A particle in a convex pentagon

The vertices are A(0, 0), B(4, 0), C(5, 1), D(5, 2) and E(4, 3). Bound the lowest eigenvalue λ of the continuum −∇² with hard walls.

Bounds are rounded outwards (lower ones down, upper ones up), and mean energies are rounded up. Gaps and errors come from the printed bounds.

Each side has a linear function d that vanishes on it, and a point's distance from it is d/|∇d|.

side | function | length | value at (4, 3/2) | length/distance
AB | d₁ = y | 4 | 3/2 | 8/3
BC | d₂ = y + 4 − x | √2 | 3/2 | 4/3
CD | d₃ = 5 − x | 1 | 1 | 1
DE | d₄ = 7 − x − y | √2 | 3/2 | 4/3
EA | d₅ = 3x − 4y | 5 | 6 | 25/6

The area is S = 8, the perimeter P = 12.828, and the last column adds up to Q = 10.500. As d₁ + 3d₂ + d₅ = 12, the inradius is R ≤ 12/(1 + 3√2 + 5) ≤ 1.172. With j = 2.4048255… the first zero of J₀, the classical inequalities for convex regions give:

name | inequality | bound
Hersch | λ ≥ (π/2R)² | 1.796
Makai | λ ≥ (πP/4S)² | 1.586
Faber–Krahn | λ ≥ πj²/S | 2.271
Pólya–Szegő | λ ≤ j²Q/2S | 3.796
Pólya | λ ≤ (πP/2S)² | 6.345

Next, |∇ψ|² = (1/13)(2∂xψ + 3∂yψ)² + (1/13)(3∂xψ − 2∂yψ)². The longest chords in these directions are 1×(2, 3) (between E and (2, 0)) and (12/17)×(3, −2) (between B and (32/17, 24/17)). On a chord t×v, the squared derivative along v costs at least π²/t², so λ ≥ π²(1/13 + 289/1872) ≥ 2.282.

Barta's bound is the infimum of −∇²φ/φ for a positive φ. With φ = d₁^0.8 d₂^0.3 d₃^0.5 d₄^0.6 d₅^0.9 that ratio is

0.16/d₁² + 0.42/d₂² + 0.25/d₃² + 0.48/d₄² + 2.25/d₅² − 0.48/(d₁d₂) + 0.96/(d₁d₄) + 5.76/(d₁d₅) − 0.3/(d₂d₃) + 3.78/(d₂d₅) − 0.6/(d₃d₄) + 2.7/(d₃d₅) − 1.08/(d₄d₅).

Exact Bernstein coefficients on 14 triangles show it to be at least 1.74. At (3.8, 1.3), where d = (1.3, 1.5, 1.2, 1.9, 6.2), it is 1.751. This bound is below Faber–Krahn's.

Crouzeix–Raviart elements prove λ₂ ≥ 5.59, so Temple's bound is mean − variance/(5.59 − mean). The trial states are d₁d₂d₃d₄d₅ times a polynomial. The mean energy and variance below belong to the polynomial that is best for Temple, and Rayleigh's upper bound has its own.

degree | terms | mean | variance | Temple | Rayleigh | gap/Rayleigh | time
0 | 1 | 5.652 | 42.9 | no bound | 5.652 | – | 4 ms
1 | 3 | 3.680 | 4.752 | 1.192 | 3.507 | 66% | 4 ms
2 | 6 | 3.247 | 1.908 | 2.432 | 3.091 | 21% | 6 ms
4 | 15 | 3.657 | 1.94 | 2.653 | 2.979 | 11% | 10 ms
6 | 28 | 3.674 | 1.714 | 2.779 | 2.958 | 6.1% | 20 ms
8 | 45 | 3.660 | 1.628 | 2.816 | 2.9509 | 4.6% | 30 ms

Lehmann–Goerisch with 541 quintic finite-element functions gives 2.946882 ≤ λ ≤ 2.946893. Measured from the latter, Temple's error at degree 8 is about 33 times Rayleigh's. At D, with 135.0°, ψ grows as r^1.33, but these polynomials as r².